# A lower bound for every wave function made of electron pairs in fixed orbitals: 6 electrons in 6 orbitals of [CH₂=CH···H···CH₂CH₃]⁻ with H1 1.08 Å from C2 and 2.38 Å from C7

The reacting complex [CH₂=CH···H···CH₂CH₃]⁻, with H1 1.08 Å from C2 and 2.38 Å from C7, in a straight line. Bond lengths in Å: C7–H9, C7–H10 1.09. We keep 6 electrons in 6 localized RHF/cc-pVDZ orbitals, and freeze the other 28. Filled in the mean field: 1 = σ(C7–H9), 2 = σ(C7–H10), 3 = sp(C7). Empty: 4 = σ*(C7–H9), 5 = σ*(C7–H10), 6 = σ*(H1–C2). Only h_pp and the Coulomb and exchange integrals are kept, as no others matter below.

H = Σ h_pq E_pq + ½ Σ (pq|rs) (E_pq E_rs − δ_qr E_ps), where E_pq = a†_p↑ a_q↑ + a†_p↓ a_q↓. It is defined by these rounded integrals, in units of 5 millihartree, with h_pq = h_qp and (pq|rs) = (qp|rs) = (rs|pq). Any others are zero.
h11 = −519, h22 = −519, h33 = −435, h44 = −365, h55 = −365, h66 = −83
(11|11) = 135, (11|22) = 77, (11|33) = 82, (11|44) = 124, (11|55) = 83, (11|66) = 39, (22|22) = 135, (22|33) = 82, (22|44) = 83, (22|55) = 124, (22|66) = 39, (33|33) = 107, (33|44) = 88, (33|55) = 88, (33|66) = 55, (44|44) = 126, (44|55) = 90, (44|66) = 40, (55|55) = 126, (55|66) = 40, (66|66) = 126
(12|12) = 3, (13|13) = 5, (14|14) = 30, (15|15) = 4, (23|23) = 5, (24|24) = 4, (25|25) = 30, (34|34) = 6, (35|35) = 6, (36|36) = 5, (45|45) = 5

Proved bounds are rounded outwards, the gaps between them come from the printed numbers, and a number after “at most” is rounded up. Means, estimates and other approximate numbers below are rounded one at a time, so a list of them can miss its exact total in the last digit, and one that shows as zero may just be small.

Let E be the lowest energy of 6 electrons among states in which each of these orbitals is either empty or doubly occupied (seniority zero). They include perfect pairing, the antisymmetrized geminal power and pair coupled cluster in these orbitals, so a lower bound on E limits the expectation value of H in any of those wave functions.

## Pairs as hard-core bosons

Let b_p = a_p↓ a_p↑ and N_p = b_p†b_p, which is 0 or 1. The b of different orbitals commute, and b_p b_p† = 1 − N_p. On these states
H = Σ_p (2 h_pp + (pp|pp)) N_p + Σ_{p<q} (4 (pp|qq) − 2 K_pq) N_p N_q + Σ_{p<q} K_pq (b_p†b_q + b_q†b_p),
with K_pq = (pq|pq). Count departures from the mean-field state Φ by x_i = 1 − N_i for its filled orbitals and x_a = N_a for its empty ones. Then the first two sums are
D = −1631 + 283 x1 + 283 x2 + 127 x3 + 496 x4 + 496 x5 + 482 x6 + 302 x1x2 + 318 x1x3 − 436 x1x4 − 324 x1x5 − 156 x1x6 + 318 x2x3 − 324 x2x4 − 436 x2x5 − 156 x2x6 − 340 x3x4 − 340 x3x5 − 210 x3x6 + 350 x4x5 + 160 x4x6 + 160 x5x6

## A trial state

Moving a pair from i to a raises D by some Δ. If that were the only excitation, it would have the amplitude −t, with t = K/(Δ/2 + √(Δ²/4 + K²)), and would lower the energy by K t. These are the main ones.

| i → a | K | Δ | t | K t |
| --- | --- | --- | --- | --- |
| 1 → 4 | 30 | 343 | 0.0868 | 2.60 |
| 1 → 5 | 4 | 455 | 0.009 | 0.04 |
| 2 → 4 | 4 | 455 | 0.009 | 0.04 |
| 2 → 5 | 30 | 343 | 0.0868 | 2.60 |
| 3 → 4 | 6 | 283 | 0.021 | 0.13 |
| 3 → 5 | 6 | 283 | 0.021 | 0.13 |
| 3 → 6 | 5 | 399 | 0.0125 | 0.06 |

Tuning the amplitudes numerically for the lowest energy gives
ψ = exp(−0.09 b4†b1 − 0.01 b5†b1 − 0.01 b4†b2 − 0.09 b5†b2 − 0.02 b4†b3 − 0.02 b5†b3 − 0.01 b6†b3) Φ.
Summing exactly over its 16 configurations gives ⟨x⟩ ≈ (0.008, 0.008, 0.001, 0.009, 0.009, 0.000). D has the mean −1625.13 and the hops −11.37, both rounded up, so E ≤ −1636.50.

## A nearly linear bound on D

The squares will need a positive multiple of each x, so first get rid of most of D's products. They are large, but they are nearly those of the square of the total charge. With y_i = −x_i and y_a = x_a, the sum Σ y is zero, so we may subtract (Σ λ_p y_p)(Σ y). That takes λ_p + λ_q from the coefficient of each y_p y_q, and λ_p from that of x_p, as x² = x. If every y_p y_q had the same coefficient, taking each λ to be half of it would remove them all. In general we tune the λ numerically for the best final bound, together with the bounds on the products that remain. That tuning allows the square of any combination of the b, or of the b†, and not only the simpler squares in the next section. Tuning the λ, with general squares and nothing rounded, reaches a lower bound of about −1636.55 (computed, not proved). With
λ = (151, 151, 167, 173, 173, 5),
D = −1631 + 132 x1 + 132 x2 − 40 x3 + 323 x4 + 323 x5 + 477 x6 − 112 x1x4 − 112 x2x5 − 38 x3x6 + 4 x4x5 − 18 x4x6 − 18 x5x6
Drop the positive products. Bound each negative one by its own x, using x_p (1 − x_q) ≥ 0:
−112 x1x4 ≥ −112 x1, −112 x2x5 ≥ −112 x2, −38 x3x6 ≥ −38 x6, −18 x4x6 ≥ −18 x6, −18 x5x6 ≥ −18 x6
That leaves
D ≥ −1631 + 20 x1 + 20 x2 − 40 x3 + 323 x4 + 323 x5 + 403 x6

## Squares that vanish to first order

To first order in its amplitudes, a state like ψ is annihilated by B_i = b_i† + Σ_a t_ia b_a† and by B_a = b_a + Σ_i t_ia b_i. Subtract Σ z_p B_p†B_p from H. That removes the hop between i and a exactly if t_ia = K_ia/(z_i + z_a). The squares of the B also contain z_p x_p + r_p (1 − x_p), where r_p = Σ_q z_q t_pq², which we round up, and the r are what lowers the bound. A hop c between two filled or two empty orbitals becomes a square when |c| (x_p + x_q) is added, so that is taken from the x too. The z should be as large as all this allows. Subtracting μ Σ y trades the filled orbitals' coefficients against the empty ones'. The numerically tuned value μ = 185 leaves room for
z = (198.6, 198.6, 135.7, 135.1, 135.1, 217.9)
B1 = b1† + (30/333.7) b4† + (4/333.7) b5†
B2 = b2† + (4/333.7) b4† + (30/333.7) b5†
B3 = b3† + (6/270.8) b4† + (6/270.8) b5† + (5/353.6) b6†
B4 = b4 + (30/333.7) b1 + (4/333.7) b2 + (6/270.8) b3
B5 = b5 + (4/333.7) b1 + (30/333.7) b2 + (6/270.8) b3
B6 = b6 + (5/353.6) b3

The squares' cross terms also change the hops between two filled or two empty orbitals, to c = K_pq − Σ_s z_s t_ps t_qs. The table below adds up their unrounded sizes for each orbital, and rounds up. The c are about
2.71 for 1–2, 4.70 for 1–3, 4.70 for 2–3, 4.51 for 4–5, −0.04 for 4–6, −0.04 for 5–6

| orbital | coefficient of x, with μ | z | r | sizes of its leftover hops | what is left |
| --- | --- | --- | --- | --- | --- |
| 1 | 205 | 198.6 | 1.112 | 7.41 | 0.102 |
| 2 | 205 | 198.6 | 1.112 | 7.41 | 0.102 |
| 3 | 145 | 135.7 | 0.177 | 9.4 | 0.077 |
| 4 | 138 | 135.1 | 1.701 | 4.55 | 0.051 |
| 5 | 138 | 135.1 | 1.701 | 4.55 | 0.051 |
| 6 | 218 | 217.9 | 0.028 | 0.09 | 0.038 |

No leftover is negative. Hence E ≥ −1631 − 1.112 − 1.112 − 0.177 − 1.701 − 1.701 − 0.028 = −1636.831.

The lower bound is at most 0.34 below the upper bound. Evaluating each nonnegative part in ψ shows where that slack lies.

| part | slack |
| --- | --- |
| the squares for the filled orbitals | 0.01 |
| the squares for the empty orbitals | 0.01 |
| the squares for the leftover hops | 0.27 |
| the products that were dropped or bounded | 0.03 |
| the leftover terms in x, and rounding | 0.01 |
| rounding of the total and of the rows above | 0.01 |

## Putting the other hops to work

A hop K between two filled or two empty orbitals was paid for by the plain square of b_p + b_q or its adjoint, which doesn't vanish on ψ. Use the square of B_p + B_q instead. It pays for part of the main hops as well, and should win back up to about K Σ_s (t_ps + t_qs)².

| hop | K | estimated gain |
| --- | --- | --- |
| 1–2 | 3 | 0.06 |
| 1–3 | 5 | 0.07 |
| 2–3 | 5 | 0.07 |
| 4–5 | 5 | 0.11 |

Do this for 1–2, 1–3, 2–3 and 4–5. So subtract Σ Z_pq B_p†B_q, where the matrix Z has z on its diagonal and these K off it, and is positive definite. The amplitudes must now solve Σ_j Z_ij t_ja + Σ_b t_ib Z_ba = K_ia, and r_p = Σ t_pq Z_qs t_sp. With μ = 182, take
z = (202.5, 202.5, 141.5, 142.1, 142.1, 220.9)
B1 = b1† + 0.0866 b4† + 0.0093 b5† − 0.0002 b6†
B2 = b2† + 0.0093 b4† + 0.0866 b5† − 0.0002 b6†
B3 = b3† + 0.0191 b4† + 0.0191 b5† + 0.0138 b6†
B4 = b4 + 0.0866 b1 + 0.0093 b2 + 0.0191 b3
B5 = b5 + 0.0093 b1 + 0.0866 b2 + 0.0191 b3
B6 = b6 − 0.0002 b1 − 0.0002 b2 + 0.0138 b3

The squares' cross terms also change the hops between two filled or two empty orbitals, to c = K_pq − Z_pq − Σ t_ps Z_su t_uq. The table below adds up their unrounded sizes for each orbital, and rounds up. The c are about
−0.27 for 1–2, −0.27 for 1–3, −0.27 for 2–3, −0.42 for 4–5, −0.04 for 4–6, −0.04 for 5–6

| orbital | coefficient of x, with μ | z | r | sizes of its leftover hops | what is left |
| --- | --- | --- | --- | --- | --- |
| 1 | 202 | 202.5 | 1.087 | 0.54 | 0.047 |
| 2 | 202 | 202.5 | 1.087 | 0.54 | 0.047 |
| 3 | 142 | 141.5 | 0.15 | 0.54 | 0.11 |
| 4 | 141 | 142.1 | 1.611 | 0.46 | 0.051 |
| 5 | 141 | 142.1 | 1.611 | 0.46 | 0.051 |
| 6 | 221 | 220.9 | 0.027 | 0.08 | 0.047 |

No leftover is negative. Rounding the amplitudes leaves hops between filled and empty orbitals whose sizes add up to at most 0.089. Hence E ≥ −1631 − 1.087 − 1.087 − 0.15 − 1.611 − 1.611 − 0.027 − 0.089 = −1636.662.

The lower bound is at most 0.17 below the upper bound. Evaluating each nonnegative part in ψ shows where that slack lies.

| part | slack |
| --- | --- |
| the squares for the filled orbitals | 0.01 |
| the squares for the empty orbitals | 0.01 |
| the squares for the leftover hops | 0.01 |
| the products that were dropped or bounded | 0.03 |
| the leftover terms in x, and rounding | 0.10 |
| rounding of the total and of the rows above | 0.01 |

## Testing a natural-orbital functional

Piris's functional PNOF7 prescribes the means of x_p x_q and b_p†b_q directly, without a wave function. Pair the orbitals as 1–4 and 2–5, and let φ_p = √(⟨x_p⟩(1 − ⟨x_p⟩)). The two orbitals of a pair are excited together, with ⟨b_i†b_a⟩ = −φ_i. Orbitals of different pairs are excited independently, and yet have ⟨b_p†b_q⟩ = −φ_p φ_q. With ⟨x⟩ = 0.008 and 0.008 for the pairs, which is near its minimum, and 0 for any other orbital, its energy is about −1636.46. That is above the proved bound, so this test doesn't rule these means out. We paired only orbitals whose t in the first table is over 0.05, and more pairs could lower that energy.

## Result

So, rounding outwards, −1636.67 ≤ E ≤ −1636.50 is proved for this Hamiltonian. The window is 0.17 wide (about 0.85 millihartree), against the 5.5 by which the upper bound lies below the mean-field determinant. Diagonalizing in floating point gives E ≈ −1636.53, which isn't part of the proof.

# The same method for 6 electrons in 6 orbitals of [CH₂=CH···H···CH₂CH₃]⁻ with H1 1.12 Å from C2 and 1.79 Å from C7

The reacting complex [CH₂=CH···H···CH₂CH₃]⁻, with H1 1.12 Å from C2 and 1.79 Å from C7, in a straight line. Bond lengths in Å: C7–H9, C7–H10 1.09. We keep 6 electrons in 6 localized RHF/cc-pVDZ orbitals, and freeze the other 28. Filled in the mean field: 1 = σ(C7–H9), 2 = σ(C7–H10), 3 = sp(C7). Empty: 4 = σ*(C7–H9), 5 = σ*(C7–H10), 6 = σ*(H1–C2). Only h_pp and the Coulomb and exchange integrals are kept, as no others matter below.

H = Σ h_pq E_pq + ½ Σ (pq|rs) (E_pq E_rs − δ_qr E_ps), where E_pq = a†_p↑ a_q↑ + a†_p↓ a_q↓. It is defined by these rounded integrals, in units of 5 millihartree, with h_pq = h_qp and (pq|rs) = (qp|rs) = (rs|pq). Any others are zero.
h11 = −522, h22 = −522, h33 = −451, h44 = −369, h55 = −369, h66 = −145
(11|11) = 135, (11|22) = 77, (11|33) = 83, (11|44) = 124, (11|55) = 83, (11|66) = 50, (22|22) = 135, (22|33) = 83, (22|44) = 83, (22|55) = 124, (22|66) = 50, (33|33) = 112, (33|44) = 89, (33|55) = 89, (33|66) = 75, (44|44) = 126, (44|55) = 90, (44|66) = 53, (55|55) = 126, (55|66) = 53, (66|66) = 126
(12|12) = 3, (13|13) = 5, (14|14) = 30, (15|15) = 4, (16|16) = 1, (23|23) = 5, (24|24) = 4, (25|25) = 30, (26|26) = 1, (34|34) = 6, (35|35) = 6, (36|36) = 11, (45|45) = 5, (46|46) = 1, (56|56) = 1

Let E be the lowest energy of 6 electrons among states in which each of these orbitals is either empty or doubly occupied (seniority zero).

## Pairs as hard-core bosons

On these states
H = Σ_p (2 h_pp + (pp|pp)) N_p + Σ_{p<q} (4 (pp|qq) − 2 K_pq) N_p N_q + Σ_{p<q} K_pq (b_p†b_q + b_q†b_p),
with K_pq = (pq|pq). Count departures from the mean-field state Φ by x_i = 1 − N_i for its filled orbitals and x_a = N_a for its empty ones. Then the first two sums are
D = −1662 + 285 x1 + 285 x2 + 146 x3 + 492 x4 + 492 x5 + 510 x6 + 302 x1x2 + 322 x1x3 − 436 x1x4 − 324 x1x5 − 198 x1x6 + 322 x2x3 − 324 x2x4 − 436 x2x5 − 198 x2x6 − 344 x3x4 − 344 x3x5 − 278 x3x6 + 350 x4x5 + 210 x4x6 + 210 x5x6

## A trial state

| i → a | K | Δ | t | K t |
| --- | --- | --- | --- | --- |
| 1 → 4 | 30 | 341 | 0.0873 | 2.62 |
| 1 → 5 | 4 | 453 | 0.009 | 0.04 |
| 1 → 6 | 1 | 597 | 0.002 | 0.00 |
| 2 → 4 | 4 | 453 | 0.009 | 0.04 |
| 2 → 5 | 30 | 341 | 0.0873 | 2.62 |
| 2 → 6 | 1 | 597 | 0.002 | 0.00 |
| 3 → 4 | 6 | 294 | 0.020 | 0.12 |
| 3 → 5 | 6 | 294 | 0.020 | 0.12 |
| 3 → 6 | 11 | 378 | 0.029 | 0.32 |

Tuning the amplitudes numerically for the lowest energy gives
ψ = exp(−0.09 b4†b1 − 0.01 b5†b1 − 0.01 b4†b2 − 0.09 b5†b2 − 0.02 b4†b3 − 0.02 b5†b3 − 0.03 b6†b3) Φ.
Summing exactly over its 16 configurations gives ⟨x⟩ ≈ (0.008, 0.008, 0.002, 0.009, 0.009, 0.001). D has the mean −1655.859 and the hops −11.928, both rounded up, so E ≤ −1667.78.

## A nearly linear bound on D

With y_i = −x_i and y_a = x_a, the sum Σ y is zero, so we may subtract (Σ λ_p y_p)(Σ y). Tuning the λ, with general squares and nothing rounded, reaches a lower bound of about −1667.85 (computed, not proved). With
λ = (151, 151, 171, 173, 173, 47),
D = −1662 + 134 x1 + 134 x2 − 25 x3 + 319 x4 + 319 x5 + 463 x6 − 112 x1x4 − 112 x2x5 − 60 x3x6 + 4 x4x5 − 10 x4x6 − 10 x5x6
Drop the positive products. Bound each negative one by its own x, using x_p (1 − x_q) ≥ 0:
−112 x1x4 ≥ −112 x1, −112 x2x5 ≥ −112 x2, −60 x3x6 ≥ −60 x6, −10 x4x6 ≥ −10 x6, −10 x5x6 ≥ −10 x6
That leaves
D ≥ −1662 + 22 x1 + 22 x2 − 25 x3 + 319 x4 + 319 x5 + 383 x6

## Squares that vanish to first order

Subtract Σ z_p B_p†B_p from H. That removes the hop between i and a exactly if t_ia = K_ia/(z_i + z_a). The numerically tuned value μ = 175 leaves room for
z = (190.7, 190.7, 140.9, 140.2, 140.2, 206.4)
B1 = b1† + (30/330.9) b4† + (4/330.9) b5† + (1/397.1) b6†
B2 = b2† + (4/330.9) b4† + (30/330.9) b5† + (1/397.1) b6†
B3 = b3† + (6/281.1) b4† + (6/281.1) b5† + (11/347.3) b6†
B4 = b4 + (30/330.9) b1 + (4/330.9) b2 + (6/281.1) b3
B5 = b5 + (4/330.9) b1 + (30/330.9) b2 + (6/281.1) b3
B6 = b6 + (1/397.1) b1 + (1/397.1) b2 + (11/347.3) b3

The squares' cross terms also change the hops between two filled or two empty orbitals, to c = K_pq − Σ_s z_s t_ps t_qs. The table below adds up their unrounded sizes for each orbital, and rounds up. The c are about
2.69 for 1–2, 4.68 for 1–3, 4.68 for 2–3, 4.52 for 4–5, 0.86 for 4–6, 0.86 for 5–6

| orbital | coefficient of x, with μ | z | r | sizes of its leftover hops | what is left |
| --- | --- | --- | --- | --- | --- |
| 1 | 197 | 190.7 | 1.175 | 7.37 | 0.105 |
| 2 | 197 | 190.7 | 1.175 | 7.37 | 0.105 |
| 3 | 150 | 140.9 | 0.335 | 9.36 | 0.075 |
| 4 | 144 | 140.2 | 1.66 | 5.38 | 0.08 |
| 5 | 144 | 140.2 | 1.66 | 5.38 | 0.08 |
| 6 | 208 | 206.4 | 0.144 | 1.72 | 0.024 |

No leftover is negative. Hence E ≥ −1662 − 1.175 − 1.175 − 0.335 − 1.66 − 1.66 − 0.144 = −1668.149.

The lower bound is at most 0.37 below the upper bound.

| part | slack |
| --- | --- |
| the squares for the filled orbitals | 0.01 |
| the squares for the empty orbitals | 0.01 |
| the squares for the leftover hops | 0.30 |
| the products that were dropped or bounded | 0.04 |
| the leftover terms in x, and rounding | 0.01 |

## Putting the other hops to work

A hop K between two filled or two empty orbitals was paid for by the plain square of b_p + b_q or its adjoint, which doesn't vanish on ψ. Use the square of B_p + B_q instead.

| hop | K | estimated gain |
| --- | --- | --- |
| 1–2 | 3 | 0.06 |
| 1–3 | 5 | 0.07 |
| 2–3 | 5 | 0.07 |
| 4–5 | 5 | 0.11 |
| 4–6 | 1 | 0.01 |
| 5–6 | 1 | 0.01 |

Do this for 1–2, 1–3, 2–3, 4–5, 4–6 and 5–6. So subtract Σ Z_pq B_p†B_q, where the matrix Z has z on its diagonal and these K off it, and is positive definite. The amplitudes must now solve Σ_j Z_ij t_ja + Σ_b t_ib Z_ba = K_ia, and r_p = Σ t_pq Z_qs t_sp. With μ = 173, take
z = (195.5, 195.5, 147.7, 146.9, 146.9, 209.8)
B1 = b1† + 0.0871 b4† + 0.0094 b5† + 0.0018 b6†
B2 = b2† + 0.0094 b4† + 0.0871 b5† + 0.0018 b6†
B3 = b3† + 0.0183 b4† + 0.0183 b5† + 0.0306 b6†
B4 = b4 + 0.0871 b1 + 0.0094 b2 + 0.0183 b3
B5 = b5 + 0.0094 b1 + 0.0871 b2 + 0.0183 b3
B6 = b6 + 0.0018 b1 + 0.0018 b2 + 0.0306 b3

The squares' cross terms also change the hops between two filled or two empty orbitals, to c = K_pq − Z_pq − Σ t_ps Z_su t_uq. The table below adds up their unrounded sizes for each orbital, and rounds up. The c are about
−0.28 for 1–2, −0.28 for 1–3, −0.28 for 2–3, −0.41 for 4–5, −0.13 for 4–6, −0.13 for 5–6

| orbital | coefficient of x, with μ | z | r | sizes of its leftover hops | what is left |
| --- | --- | --- | --- | --- | --- |
| 1 | 195 | 195.5 | 1.137 | 0.57 | 0.067 |
| 2 | 195 | 195.5 | 1.137 | 0.57 | 0.067 |
| 3 | 148 | 147.7 | 0.301 | 0.57 | 0.031 |
| 4 | 146 | 146.9 | 1.573 | 0.55 | 0.123 |
| 5 | 146 | 146.9 | 1.573 | 0.55 | 0.123 |
| 6 | 210 | 209.8 | 0.141 | 0.27 | 0.071 |

No leftover is negative. Rounding the amplitudes leaves hops between filled and empty orbitals whose sizes add up to at most 0.08. Hence E ≥ −1662 − 1.137 − 1.137 − 0.301 − 1.573 − 1.573 − 0.141 − 0.08 = −1667.942.

The lower bound is at most 0.17 below the upper bound.

| part | slack |
| --- | --- |
| the squares for the filled orbitals | 0.01 |
| the squares for the empty orbitals | 0.01 |
| the squares for the leftover hops | 0.01 |
| the products that were dropped or bounded | 0.04 |
| the leftover terms in x, and rounding | 0.08 |
| rounding of the total and of the rows above | 0.02 |

## Testing a natural-orbital functional

Piris's functional PNOF7 prescribes the means of x_p x_q and b_p†b_q directly, without a wave function. Pair the orbitals as 1–4 and 2–5, and let φ_p = √(⟨x_p⟩(1 − ⟨x_p⟩)). With ⟨x⟩ = 0.008 and 0.008 for the pairs, which is near its minimum, and 0 for any other orbital, its energy is about −1667.49. That is above the proved bound, so this test doesn't rule these means out. We paired only orbitals whose t in the first table is over 0.05, and more pairs could lower that energy.

## Result

So, rounding outwards, −1667.95 ≤ E ≤ −1667.78 is proved for this Hamiltonian. The window is 0.17 wide (about 0.85 millihartree), against the 5.78 by which the upper bound lies below the mean-field determinant. Diagonalizing in floating point gives E ≈ −1667.81, which isn't part of the proof.

# The same method for 6 electrons in 6 orbitals of [CH₂=CH···H···CH₂CH₃]⁻ with H1 1.31 Å from C2 and 1.32 Å from C7

The reacting complex [CH₂=CH···H···CH₂CH₃]⁻, with H1 1.31 Å from C2 and 1.32 Å from C7, in a straight line. Bond lengths in Å: C7–H9, C7–H10 1.09. We keep 6 electrons in 6 localized RHF/cc-pVDZ orbitals, and freeze the other 28. Filled in the mean field: 1 = σ(C7–H9), 2 = σ(C7–H10), 3 = σ(H1–C7). Empty: 4 = σ*(C7–H9), 5 = σ*(C7–H10), 6 = σ*(C2–H1–C7). Only h_pp and the Coulomb and exchange integrals are kept, as no others matter below.

H = Σ h_pq E_pq + ½ Σ (pq|rs) (E_pq E_rs − δ_qr E_ps), where E_pq = a†_p↑ a_q↑ + a†_p↓ a_q↓. It is defined by these rounded integrals, in units of 5 millihartree, with h_pq = h_qp and (pq|rs) = (qp|rs) = (rs|pq). Any others are zero.
h11 = −532, h22 = −532, h33 = −496, h44 = −378, h55 = −378, h66 = −241
(11|11) = 135, (11|22) = 78, (11|33) = 84, (11|44) = 124, (11|55) = 83, (11|66) = 65, (22|22) = 135, (22|33) = 84, (22|44) = 83, (22|55) = 124, (22|66) = 65, (33|33) = 124, (33|44) = 90, (33|55) = 90, (33|66) = 104, (44|44) = 126, (44|55) = 90, (44|66) = 69, (55|55) = 126, (55|66) = 69, (66|66) = 125
(12|12) = 3, (13|13) = 5, (14|14) = 30, (15|15) = 4, (16|16) = 2, (23|23) = 5, (24|24) = 4, (25|25) = 30, (26|26) = 2, (34|34) = 5, (35|35) = 5, (36|36) = 22, (45|45) = 5, (46|46) = 2, (56|56) = 2

Let E be the lowest energy of 6 electrons among states in which each of these orbitals is either empty or doubly occupied (seniority zero).

## Pairs as hard-core bosons

On these states
H = Σ_p (2 h_pp + (pp|pp)) N_p + Σ_{p<q} (4 (pp|qq) − 2 K_pq) N_p N_q + Σ_{p<q} K_pq (b_p†b_q + b_q†b_p),
with K_pq = (pq|pq). Count departures from the mean-field state Φ by x_i = 1 − N_i for its filled orbitals and x_a = N_a for its empty ones. Then the first two sums are
D = −1768 + 297 x1 + 297 x2 + 216 x3 + 480 x4 + 480 x5 + 527 x6 + 306 x1x2 + 326 x1x3 − 436 x1x4 − 324 x1x5 − 256 x1x6 + 326 x2x3 − 324 x2x4 − 436 x2x5 − 256 x2x6 − 350 x3x4 − 350 x3x5 − 372 x3x6 + 350 x4x5 + 272 x4x6 + 272 x5x6

## A trial state

| i → a | K | Δ | t | K t |
| --- | --- | --- | --- | --- |
| 1 → 4 | 30 | 341 | 0.0873 | 2.62 |
| 1 → 5 | 4 | 453 | 0.009 | 0.04 |
| 1 → 6 | 2 | 568 | 0.004 | 0.01 |
| 2 → 4 | 4 | 453 | 0.009 | 0.04 |
| 2 → 5 | 30 | 341 | 0.0873 | 2.62 |
| 2 → 6 | 2 | 568 | 0.004 | 0.01 |
| 3 → 4 | 5 | 346 | 0.014 | 0.07 |
| 3 → 5 | 5 | 346 | 0.014 | 0.07 |
| 3 → 6 | 22 | 371 | 0.059 | 1.30 |

Tuning the amplitudes numerically for the lowest energy gives
ψ = exp(−0.09 b4†b1 − 0.01 b5†b1 − 0.01 b4†b2 − 0.09 b5†b2 − 0.01 b4†b3 − 0.01 b5†b3 − 0.06 b6†b3) Φ.
Summing exactly over its 16 configurations gives ⟨x⟩ ≈ (0.008, 0.008, 0.004, 0.008, 0.008, 0.004). D has the mean −1761.03 and the hops −13.64, both rounded up, so E ≤ −1774.67.

## A nearly linear bound on D

With y_i = −x_i and y_a = x_a, the sum Σ y is zero, so we may subtract (Σ λ_p y_p)(Σ y). Tuning the λ, with general squares and nothing rounded, reaches a lower bound of about −1774.79 (computed, not proved). With
λ = (151, 151, 175, 175, 175, 105),
D = −1768 + 146 x1 + 146 x2 + 41 x3 + 305 x4 + 305 x5 + 422 x6 + 4 x1x2 − 110 x1x4 + 2 x1x5 + 2 x2x4 − 110 x2x5 − 92 x3x6 − 8 x4x6 − 8 x5x6
Keep each positive product k_ia x_i x_a whose filled and empty orbitals are joined by a hop, and drop the other positive products. Bound each negative one by its own x, using x_p (1 − x_q) ≥ 0:
−110 x1x4 ≥ −110 x1, −110 x2x5 ≥ −110 x2, −92 x3x6 ≥ −92 x6, −8 x4x6 ≥ −8 x6, −8 x5x6 ≥ −8 x6
That leaves
D ≥ −1768 + 36 x1 + 36 x2 + 41 x3 + 305 x4 + 305 x5 + 314 x6 + 2 x1x5 + 2 x2x4

## Squares that vanish to first order

Subtract Σ z_p B_p†B_p from H. Subtract the square of b_i†b_a + t_ia too, with the weight k_ia, which uses up a kept product and costs k_ia t_ia². That removes the hop between i and a exactly if t_ia = K_ia/(z_i + z_a + k_ia). The numerically tuned value μ = 135 leaves room for
z = (165, 165, 167.4, 165, 165, 176.1)
B1 = b1† + (30/330) b4† + (4/332) b5† + (2/341.1) b6†
B2 = b2† + (4/332) b4† + (30/330) b5† + (2/341.1) b6†
B3 = b3† + (5/332.4) b4† + (5/332.4) b5† + (22/343.5) b6†
B4 = b4 + (30/330) b1 + (4/332) b2 + (5/332.4) b3
B5 = b5 + (4/332) b1 + (30/330) b2 + (5/332.4) b3
B6 = b6 + (2/341.1) b1 + (2/341.1) b2 + (22/343.5) b3

The squares' cross terms also change the hops between two filled or two empty orbitals, to c = K_pq − Σ_s z_s t_ps t_qs. The table below adds up their unrounded sizes for each orbital, and rounds up. The c are about
2.63 for 1–2, 4.68 for 1–3, 4.68 for 2–3, 4.60 for 4–5, 1.74 for 4–6, 1.74 for 5–6

| orbital | coefficient of x, with μ | z | r | sizes of its leftover hops | what is left |
| --- | --- | --- | --- | --- | --- |
| 1 | 171 | 165 | 1.394 | 7.32 | 0.074 |
| 2 | 171 | 165 | 1.394 | 7.32 | 0.074 |
| 3 | 176 | 167.4 | 0.798 | 9.36 | 0.038 |
| 4 | 170 | 165 | 1.426 | 6.34 | 0.086 |
| 5 | 170 | 165 | 1.426 | 6.34 | 0.086 |
| 6 | 179 | 176.1 | 0.699 | 3.48 | 0.119 |

No leftover is negative. The terms k t² add up to at most 0.001. Hence E ≥ −1768 − 1.394 − 1.394 − 0.798 − 1.426 − 1.426 − 0.699 − 0.001 = −1775.138.

The lower bound is at most 0.47 below the upper bound.

| part | slack |
| --- | --- |
| the squares for the filled orbitals | 0.03 |
| the squares for the empty orbitals | 0.03 |
| the squares for the leftover hops | 0.32 |
| the squares of the b_i†b_a + t | 0.00 |
| the products that were dropped or bounded | 0.08 |
| the leftover terms in x, and rounding | 0.01 |

## Putting the other hops to work

A hop K between two filled or two empty orbitals was paid for by the plain square of b_p + b_q or its adjoint, which doesn't vanish on ψ. Use the square of B_p + B_q instead.

| hop | K | estimated gain |
| --- | --- | --- |
| 1–2 | 3 | 0.06 |
| 1–3 | 5 | 0.08 |
| 2–3 | 5 | 0.08 |
| 4–5 | 5 | 0.11 |
| 4–6 | 2 | 0.03 |
| 5–6 | 2 | 0.03 |

Do this for 1–2, 1–3, 2–3, 4–5, 4–6 and 5–6. So subtract Σ Z_pq B_p†B_q, where the matrix Z has z on its diagonal and these K off it, and is positive definite. The amplitudes must now solve Σ_j Z_ij t_ja + Σ_b t_ib Z_ba + k_ia t_ia = K_ia, and r_p = Σ t_pq Z_qs t_sp. With μ = 135, take
z = (171.7, 171.7, 176.1, 170.7, 170.7, 179.1)
B1 = b1† + 0.0872 b4† + 0.0094 b5† + 0.0042 b6†
B2 = b2† + 0.0094 b4† + 0.0872 b5† + 0.0042 b6†
B3 = b3† + 0.0125 b4† + 0.0125 b5† + 0.0617 b6†
B4 = b4 + 0.0872 b1 + 0.0094 b2 + 0.0125 b3
B5 = b5 + 0.0094 b1 + 0.0872 b2 + 0.0125 b3
B6 = b6 + 0.0042 b1 + 0.0042 b2 + 0.0617 b3

The squares' cross terms also change the hops between two filled or two empty orbitals, to c = K_pq − Z_pq − Σ t_ps Z_su t_uq. The table below adds up their unrounded sizes for each orbital, and rounds up. The c are about
−0.32 for 1–2, −0.27 for 1–3, −0.27 for 2–3, −0.34 for 4–5, −0.24 for 4–6, −0.24 for 5–6

| orbital | coefficient of x, with μ | z | r | sizes of its leftover hops | what is left |
| --- | --- | --- | --- | --- | --- |
| 1 | 171 | 171.7 | 1.327 | 0.6 | 0.027 |
| 2 | 171 | 171.7 | 1.327 | 0.6 | 0.027 |
| 3 | 176 | 176.1 | 0.743 | 0.55 | 0.093 |
| 4 | 170 | 170.7 | 1.366 | 0.59 | 0.076 |
| 5 | 170 | 170.7 | 1.366 | 0.59 | 0.076 |
| 6 | 179 | 179.1 | 0.682 | 0.48 | 0.102 |

No leftover is negative. Rounding the amplitudes leaves hops between filled and empty orbitals whose sizes add up to at most 0.059. The terms k t² add up to at most 0.001. Hence E ≥ −1768 − 1.327 − 1.327 − 0.743 − 1.366 − 1.366 − 0.682 − 0.059 − 0.001 = −1774.871.

The lower bound is at most 0.21 below the upper bound.

| part | slack |
| --- | --- |
| the squares for the filled orbitals | 0.01 |
| the squares for the empty orbitals | 0.01 |
| the squares for the leftover hops | 0.02 |
| the squares of the b_i†b_a + t | 0.00 |
| the products that were dropped or bounded | 0.08 |
| the leftover terms in x, and rounding | 0.07 |
| rounding of the total and of the rows above | 0.02 |

## Testing a natural-orbital functional

Piris's functional PNOF7 prescribes the means of x_p x_q and b_p†b_q directly, without a wave function. Pair the orbitals as 1–4, 2–5 and 3–6, and let φ_p = √(⟨x_p⟩(1 − ⟨x_p⟩)). With ⟨x⟩ = 0.009, 0.009 and 0.004 for the pairs, which is near its minimum, and 0 for any other orbital, its energy is about −1775.11. That is below the bound, so no paired state has these means, and some part of the proof must be negative for them.

| part | value for PNOF7 |
| --- | --- |
| the squares for the filled orbitals | −0.23 |
| the squares for the empty orbitals | −0.19 |
| the squares for the leftover hops | 0.05 |
| the squares of the b_i†b_a + t | 0.00 |
| the products that were dropped or bounded | 0.06 |
| the leftover terms in x, and rounding | 0.07 |

## Result

So, rounding outwards, −1774.88 ≤ E ≤ −1774.67 is proved for this Hamiltonian. The window is 0.21 wide (about 1.1 millihartree), against the 6.67 by which the upper bound lies below the mean-field determinant. Diagonalizing in floating point gives E ≈ −1774.70, which isn't part of the proof.